The hyperfine ground state of an organic radical with 9 nuclei

A spin 1/2, S₁, has H = Σ A S₁·I (model values, MHz) with 4 × ¹H (I = 1/2, A = 5), 4 × ¹H (I = 1/2, A = 4) and 1 × ¹H (I = 1/2, A = −2). Bound the lowest energy E₀.

Bounds are rounded outwards (lower ones down, upper ones up), term by term in the sums for δ. Errors come from the printed bounds.

E₀ is at least the sum of the minima of H's parts, and for spins a ≤ b a dot product lies between −a(b+1) and ab. Nucleus by nucleus, E₀ ≥ −4×5×(1/2)×(1/2 + 1) − 4×4×(1/2)×(1/2 + 1) − 2×(1/2)×(1/2) = −27.5.

Call the groups' total spins S₂ to S₄. A star of bonds has no sign problem, so by Perron–Frobenius the ground state has each at its largest size, K = 4×1/2 = 2 for S₂, 4×1/2 = 2 for S₃ and 1/2 for S₄. Lieb–Mattis gives its total spin, S = |2 + 2 − 1/2 − 1/2| = 3. The collinear state gives E₀ ≤ −(1/2)×(5×2 + 4×2 + 2×1/2) = −9.5, and group by group E₀ ≥ −5×(1/2)×(2 + 1) − 4×(1/2)×(2 + 1) − 2×(1/2)×(1/2) = −14.

Slice the couplings into nested layers, each with one coupling to a sum of spins S(…):
  S₁·S₂ ≥ −1×(1/2)×(2 + 1) = −1.5
  4 S₁·S(2,3) ≥ −4×(1/2)×(4 + 1) = −10
  −2 S₁·S₄ ≥ −2×(1/2)×(1/2) = −0.5
So E₀ ≥ −12.

The negative couplings give at least −0.5, and the positive ones can be treated better. For spin 1/2 and A > 0 the ground state has every group up and the central spin down, mixed with single flip-flops. Its energy is −ΣAK/2 − δ, where the secular equation reads δ = Σ A²K/(2ΣAK + 2δ − A). Here 2ΣAK = 36 and A²K = 5²×2 = 50, 4²×2 = 32. The right side falls with δ, so upper and lower bounds alternate, starting from half the largest A:
  δ ≤ 2.5 gives δ ≥ 50/36 + 32/37 ≥ 1.388 + 0.864 = 2.252
  δ ≥ 2.252 gives δ ≤ 50/35.504 + 32/36.504 ≤ 1.409 + 0.877 = 2.286
  δ ≤ 2.286 gives δ ≥ 50/35.572 + 32/36.572 ≥ 1.4055 + 0.8749 = 2.2804
  δ ≥ 2.2804 gives δ ≤ 50/35.5608 + 32/36.5608 ≤ 1.4061 + 0.8753 = 2.2814
So E₀ ≥ −0.5 − (36/4 + 2.2814) = −11.7814.

From above, couple spins of sizes a and b to c (a ⊗ b → c), step by step. In a coupled state Sᵢ acts as gᵢS(X) (projection theorem), with g = 1 at first. Joining X to Y adds the energy G times the product S(X)·S(Y), where G = Σ A gᵢgⱼ over the bonds between them:
  Align S(1,4) to 1: g = 1/2, inner bonds −2×0.25 = −0.5.
  Align S(2,3) to 4: g = 1/2.
  S(1,4) with S(2,3), 1 ⊗ 4 → 3: product (12 − 2 − 20)/2 = −5, G = 5×(1/2)×(1/2) + 4×(1/2)×(1/2) = 2.25, energy −11.25.
So E₀ ≤ −0.5 − 11.25 = −11.75, with S = 3.

Diagonalizing 8 states certifies −11.7799 ≤ E₀ ≤ −11.7798 MHz. Measured from the upper end, and relative to the 2.2798 that it gains below the collinear state, the errors are 690% for nuclei, 97.4% for groups, 9.7% for layers, 0.070% for δ and 1.3% for the coupled state. At total Sᶻ = 3, ⟨Sᶻ⟩ ≈ −0.374 for S₁, 1.857 for S₂, 1.892 for S₃ and −0.375 for S₄.